Closed-walk bounds for the Γ-matrix Kitaev model on a modulated diamond lattice, K = (1, 2, 3)

Spins 3/2, each with five anticommuting Hermitian matrices Γ that square to 1, sit on an infinite diamond lattice with a periodic pattern of couplings. Its 3D cell has four sites (A1, A2, B1, B2), and A2(−1,0,0) is A2 shifted by (−1,0,0) cells. Each cell's eight bonds form three symmetry classes:
class 1, K₁ = 1: A1–A2, A1–A2(−1,0,0), A1–A2(0,−1,0) (making sheets)
class 2, K₂ = 2: A1–B1, A2–B2(0,1,−1) (making dimers)
class 3, K₃ = 3: B1–B2, B1–B2(1,0,0), B1–B2(0,1,0) (making sheets)
A site uses a different Γ for each of its bonds in H = Σ K ΓᵢΓⱼ. Bound the ground-state energy per site, e, without assuming a flux sector.

Bounds are rounded outwards (lower ones down, upper ones up), and any percentage after “over” down. Gaps come from the printed bounds.

Kitaev's mapping turns H into free Majorana fermions with conserved bond signs uᵢⱼ = −uⱼᵢ = ±1. For the best signs, e = −⟨|ε|⟩/2, averaged over the eigenvalues ε of Mᵢⱼ = iKuᵢⱼ. Row sums show |ε| ≤ 11. The moments μₙ = ⟨εⁿ⟩ count closed walks, and odd loops cancel against their reverses. Let w₁, w₂, w₃, w₄, w₅ be the mean product of iu around these loops, from −1 (π flux) to 1:
w₁: B1–B2(1,0,0)–B1(1,0,0)–B2(1,1,0)–B1(0,1,0)–B2(0,1,0), one hexagon a cell
w₂: A1–A2–A1(1,0,0)–B1(1,0,0)–B2(1,0,0)–B1, six hexagons a cell
w₃: A1–A2–A1(1,0,0)–A2(1,−1,0)–A1(1,−1,0)–A2(0,−1,0), one hexagon a cell
w₄: A1–A2–A1(1,0,0)–B1(1,0,0)–B2(1,1,0)–B1(0,1,0)–B2(0,1,0)–B1, six octagons a cell
w₅: A1–B1–B2(1,0,0)–B1(1,0,0)–A1(1,0,0)–A2(1,−1,0)–A1(1,−1,0)–A2(0,−1,0), six octagons a cell
With ΣK² = 7 at A1 and 31 at B1,
  μ₂ = 19
  μ₄ = 871
  μ₆ = 49711 + 2187w₁ + 648w₂ + 3w₃
  μ₈ = 3095695 + 384912w₁ + 74304w₂ + 144w₃ + 7776w₄ + 864w₅
  μ₁₀ = 202235479 + 45970740w₁ + 6755400w₂ + 7380w₃ + 1263600w₄ + 105840w₅ + 1229190v
where −1 ≤ v ≤ 1 averages the 96 further loops a cell that 10 steps can trace.

Cauchy–Schwarz gives e ≥ −√μ₂/2 ≥ −2.1795. An even polynomial that touches t = |ε| from above at 3 and 8 uses more:
  83520 + 13465t² − 170t⁴ + t⁶ − 63888t = (t − 3)²(t − 8)²(145 + 22t + t²) ≥ 0.
Averaging gives 63888⟨|ε|⟩ ≤ 240996 + 2187w₁ + 648w₂ + 3w₃, which is at most 243834, at w₁ = 1, w₂ = 1 and w₃ = 1. So e ≥ −40639/21296 > −1.9083.

For a trial sector, take u = 1 along each bond as listed, but −1 on A1–A2(0,−1,0), A2–B2(0,1,−1) and B1–B2(0,1,0), repeated in every cell. Then w₁ = 1, w₂ = 1, w₃ = 1, w₄ = 1 and w₅ = 1, and this sector has μ₄ = 871 and μ₆ = 52549. Hölder's inequality gives e ≤ −√(μ₂³/μ₄)/2 ≤ −1.4031, and polynomials under |ε| of degree 8, 12 and 32 give −1.6226, −1.7047 and −1.7951. An uncertified band sum is −1.8092.

Any even polynomial above |ε| on [0, 11] bounds e from below once every loop is given its worst flux. A linear program picks one of each degree, and Sturm's theorem checks it. The last two columns describe the uncertified optimum, and like the gap they use the loop relations.
degree | loop types | e ≥ | with loop relations | relative gap to −1.7951 | touches at t | w₁, w₂, w₃, w₄
2 | 0 | −2.1795 | −2.1795 | 21% | 4.4 | –
4 | 0 | −2.0405 | −2.0405 | 14% | 3.7, 11.0 | –
6 | 3 | −1.9056 | −1.9056 | 6.2% | 2.7, 7.9 | 1, 1, 1
8 | 5 | −1.8857 | −1.8841 | 5.0% | 2.5, 7.5, 11.0 | 1, 1, 1, 1
10 | 19 | −1.8570 | −1.8498 | 3.0% | 2.1, 5.9, 8.8 | 1, 1, 1, 1
12 | 62 | −1.8540 | −1.8430 | 2.7% | 2.0, 5.6, 8.6, 11.0 | 1, 1, 1, 1
14 | 339 | −1.8512 | −1.8305 | 2.0% | 1.7, 4.7, 7.4, 9.1 | 1, 1, 1, 1
Loops of types 1 and 2 merge into one of type 4, whose sign is their product. That relation requires w₁ + w₂ − w₄ ≤ 1. Without the relations, the optimum at degree 8 has w₁ = 1, w₂ = 1 and w₄ = −1, which makes the left side 3.

The best lower bound is the table's entry for degree 14 with loop relations, from a separate polynomial that isn't printed. So −1.8305 ≤ e ≤ −1.7951. At degree 14 with the loop relations, w₂ ≤ −0.51 would force e ≥ −1.7949, so over 24% of those hexagons have zero flux. The 0.0354 between the bounds is too wide for this energy argument to fix the sign of w₁, w₂ or w₃. Only w₁, w₂ and w₃ were tested in this way.